Density-matrix bounds for quartet MgC⁻ as its bond stretches, (7e, 8o)

The bond length is set to r = 1.9, 2.21, 2.7, 3.2, 3.8, 4.4 and 5.5 Å. At each point H is the Coulomb Hamiltonian of 7 electrons in the 8 natural orbitals of a ⁴A₂ CASSCF/def2-SVP solution, with 6 inner orbitals (4 a₁, 1 b₁, 1 b₂) kept full. This finite model is defined by its integrals in double precision, and its lower bounds say nothing about the continuum.

Orbitals at 2.21 Å (C2v labels; main atomic weights):
1 (a₁): σ on C; C 2s 88%
2 (a₁): σ on Mg; Mg 3s 81%, Mg 3p 8%
3 (a₁): C 2pσ
4 (b₁), 5 (b₂): C 2pπ
6 (b₁), 7 (b₂): Mg 3pπ
8 (a₁): σ on Mg; Mg 3p 65%, Mg 3s 9%, non-valence 17%

E(r) is H's lowest quartet eigenvalue, in millihartree (mEh) from −237.236 hartree. The correlation energy will mean its depth below Φ, the high-spin determinant of these orbitals with most weight in that state. How do the lower bounds hold up along this path, and what do they prove about its shape?

Energy bounds are rounded outwards (lower ones down, upper ones up). The gaps and percentages that follow come from the printed numbers.

⟨H⟩ is linear in the one- and two-electron density matrices (the moments), so its minimum under conditions that every state obeys is a lower bound, here certified in interval arithmetic. The minimizing moments are called the optimum. With annihilators a, occupations n = a†a and their total N, ⟨B†B⟩ ≥ 0 for any linear combination B of monomials aa (D), a†a† (Q) or a†a (G). For aaa (T1) or a†aa (T2), the three-electron terms cancel in ⟨B†B + BB†⟩ ≥ 0. With S_z = S = 3/2, the sum rules are ⟨X(N↑ − 5)⟩ = ⟨X(N↓ − 2)⟩ = ⟨XS₊⟩ = 0 for X = 1 or a†a.

Full CI gives the trial state Ψ (⁴A₂), which is numerically exact, so the gaps below are the lower bounds' own slack.
r | natural occupations | weight of Φ | correlation energy | E ≤
1.9 Å | 1.98 1.85 1.00 1.00 1.00 0.08 0.08 0.01 | 0.90 | 41.4 | −23.431
2.21 Å | 1.98 1.85 1.00 1.00 1.00 0.08 0.08 0.02 | 0.90 | 41.3 | −41.694
2.7 Å | 1.98 1.85 1.00 1.00 1.00 0.07 0.07 0.02 | 0.91 | 39.3 | −30.580
3.2 Å | 1.98 1.86 1.00 1.00 1.00 0.07 0.07 0.02 | 0.91 | 37.0 | −13.328
3.8 Å | 1.98 1.86 1.00 1.00 1.00 0.07 0.07 0.02 | 0.92 | 34.7 | 2.075
4.4 Å | 1.99 1.87 1.00 1.00 1.00 0.07 0.07 0.02 | 0.92 | 32.7 | 12.307
5.5 Å | 1.99 1.87 1.00 1.00 1.00 0.06 0.06 0.01 | 0.93 | 30.4 | 23.113

Lower bounds, with each gap as a share of the correlation energy:
r | DQ | DQG | DQG+T1 | DQG+T1+T2
1.9 Å | −434 (992%) | −28.82 (13%) | −26.41 (7.2%) | −23.658 (0.55%)
2.21 Å | −523 (1165%) | −47.84 (15%) | −45.08 (8.2%) | −41.934 (0.58%)
2.7 Å | −596 (1439%) | −36.79 (16%) | −33.62 (7.7%) | −30.761 (0.46%)
3.2 Å | −643 (1702%) | −18.55 (14%) | −15.42 (5.7%) | −13.430 (0.28%)
3.8 Å | −683 (1974%) | −1.60 (11%) | 1.044 (3.0%) | 2.031 (0.13%)
4.4 Å | −711 (2212%) | 9.49 (8.6%) | 11.886 (1.3%) | 12.286 (0.064%)
5.5 Å | −746 (2530%) | 19.36 (12%) | 23.060 (0.17%) | 23.108 (0.016%)
mean seconds | 0.3 | 0.5 | 1 | 7.7

Next is the DQG optimum, uncertified. An eigenvalue is the least value of a condition's mean square over B with coefficients of norm 1 (– if above −10⁻⁵).
r | DQG gap | largest difference from Ψ's occupations | T1 eigenvalue | T2 eigenvalue | gap closed by T1
1.9 Å | 5.389 | 0.024 | −0.0072 | −0.013 | 45%
2.21 Å | 6.146 | 0.020 | −0.0078 | −0.014 | 45%
2.7 Å | 6.21 | 0.018 | −0.0088 | −0.016 | 51%
3.2 Å | 5.222 | 0.017 | −0.0084 | −0.016 | 60%
3.8 Å | 3.675 | 0.019 | −0.0075 | −0.014 | 72%
4.4 Å | 2.817 | 0.027 | −0.011 | −0.014 | 85%
5.5 Å | 3.753 | 0.054 | −0.024 | −0.014 | 99%

At 2.21 Å, Ψ has the leading weights |22111000⟩ 0.903, |20111200⟩ 0.029, |20111020⟩ 0.029 (digits are occupations of that point's natural orbitals, in order). The DQG optimum violates T2, for example on orbitals 1 [σ on C] and 2, 8 [σ on Mg]. Take B₁ = a†₈↑a₂↓a₁↓ and B₂ = a†₂↑a₈↓a₁↓ (braces are anticommutators).
rounded mean of | Ψ | DQG
{B₁†, B₁} = n₁↓n₂↓(1−n₈↑) + (1−n₁↓)(1−n₂↓)n₈↑ = n₈↑ + n₁↓n₂↓ − n₁↓n₈↑ − n₂↓n₈↑ | 0.9041 | 0.8959
{B₂†, B₂} = n₁↓(1−n₂↑)n₈↓ + (1−n₁↓)n₂↑(1−n₈↓) | 0.0045 | −0.0005
{B₁†, B₂} = −[n₁↓ + (1−n₁↓)]a†₂↑a†₂↓a₈↓a₈↑ = −a†₂↑a†₂↓a₈↓a₈↑ | 0.0123 | 0.0346
The last column's −0.0005 for B₂ is already impossible, and the cross term makes it worse. For B = B₁ − 15B₂, ⟨B†B + BB†⟩ = 0.8959 − 225×0.0005 − 30×0.0346 = −0.2546, against 1.5476 in Ψ. Alone, this 2×2 block gives E ≥ −47.82, closing 0.3% of the gap.

That optimum also violates T1, for example on orbitals 1 [σ on C], 4 [C 2pπ], 6, 7 [Mg 3pπ] and 8 [σ on Mg]. Take B₁ = a₈↓a₇↑a₄↑ and B₂ = a₇↑a₆↑a₁↓.
rounded mean of | Ψ | DQG
{B₁†, B₁} = n₄↑n₇↑n₈↓ + (1−n₄↑)(1−n₇↑)(1−n₈↓) = 1 − n₄↑ − n₇↑ − n₈↓ + n₄↑n₇↑ + n₄↑n₈↓ + n₇↑n₈↓ | 0.0081 | 0.0136
{B₂†, B₂} = n₁↓n₆↑n₇↑ + (1−n₁↓)(1−n₆↑)(1−n₇↑) | 0.0076 | 0.0006
{B₁†, B₂} = −[n₇↑ + (1−n₇↑)]a†₄↑a†₈↓a₆↑a₁↓ = −a†₄↑a†₈↓a₆↑a₁↓ | 0.0033 | 0.0056
In the last column the cross term's size exceeds the Cauchy–Schwarz limit √(0.0136×0.0006) = 0.0029. For B = B₁ − 2B₂, ⟨B†B + BB†⟩ = 0.0136 + 4×0.0006 − 4×0.0056 = −0.0064, against 0.0253 in Ψ. Alone, this 2×2 block gains next to nothing.

At 2.7 Å, where the DQG gap is largest in mEh, Ψ has the leading weights |22111000⟩ 0.907, |20111200⟩ 0.031, |20111020⟩ 0.031. The DQG optimum violates T1, for example on orbitals 2 [Mg 3sσ] and 6, 7 [Mg 3pπ]. For B = a₇↑a₆↑a₂↑, {B†, B} = n₂↑n₆↑n₇↑ + (1−n₂↑)(1−n₆↑)(1−n₇↑) = 1 − n₂↑ − n₆↑ − n₇↑ + n₂↑n₆↑ + n₂↑n₇↑ + n₆↑n₇↑ has the mean 0.001 in Ψ, but −0.002 in that optimum. Alone, this inequality gives E ≥ −36.76, closing 0.5% of the gap.

That optimum also violates T2, for example on orbitals 1 [C 2sσ], 2 [Mg 3sσ] and 8 [σ*]. Take B₁ = a†₈↑a₂↓a₁↓ and B₂ = a†₂↑a₈↓a₁↓.
rounded mean of | Ψ | DQG
{B₁†, B₁} = n₁↓n₂↓(1−n₈↑) + (1−n₁↓)(1−n₂↓)n₈↑ = n₈↑ + n₁↓n₂↓ − n₁↓n₈↑ − n₂↓n₈↑ | 0.9085 | 0.9088
{B₂†, B₂} = n₁↓(1−n₂↑)n₈↓ + (1−n₁↓)n₂↑(1−n₈↓) | 0.0054 | −0.0006
{B₁†, B₂} = −[n₁↓ + (1−n₁↓)]a†₂↑a†₂↓a₈↓a₈↑ = −a†₂↑a†₂↓a₈↓a₈↑ | 0.0147 | 0.0397
The last column's −0.0006 for B₂ is already impossible, and the cross term makes it worse. For B = B₁ − 14B₂, ⟨B†B + BB†⟩ = 0.9088 − 196×0.0006 − 28×0.0397 = −0.3204, against 1.5553 in Ψ. Alone, this 2×2 block gives E ≥ −36.77, closing 0.3% of the gap.

At 5.5 Å, Ψ has the leading weights |22111000⟩ 0.930, |20111200⟩ 0.032, |20111020⟩ 0.032. The DQG optimum violates T1, for example on orbitals 2 [Mg 3sσ] and 6, 7 [Mg 3pπ]. For B = a₇↑a₆↑a₂↓, {B†, B} = n₂↓n₆↑n₇↑ + (1−n₂↓)(1−n₆↑)(1−n₇↑) = 1 − n₂↓ − n₆↑ − n₇↑ + n₂↓n₆↑ + n₂↓n₇↑ + n₆↑n₇↑ has the rounded mean 0.000 in Ψ, but −0.023 in that optimum. Alone, this inequality, the better of two tried, gives E ≥ 20.90, closing 41% of the gap.

One point's lower bound and another's upper bound enclose E(5.5 Å) − E(2.21 Å), which the trial energies put at 64.807.
conditions | at least | at most | width over that
DQG | 19.36 − (−41.694) = 61.054 | 23.113 − (−47.84) = 70.953 | 15%
DQG+T1 | 23.060 − (−41.694) = 64.754 | 23.113 − (−45.08) = 68.193 | 5.3%
DQG+T1+T2 | 23.108 − (−41.694) = 64.802 | 23.113 − (−41.934) = 65.047 | 0.38%
DQG proves that 2.21 Å is the lowest of these points in this orbital space, whereas DQ cannot rule out 1.9 Å, 2.7 Å, 3.2 Å, 3.8 Å, 4.4 Å or 5.5 Å.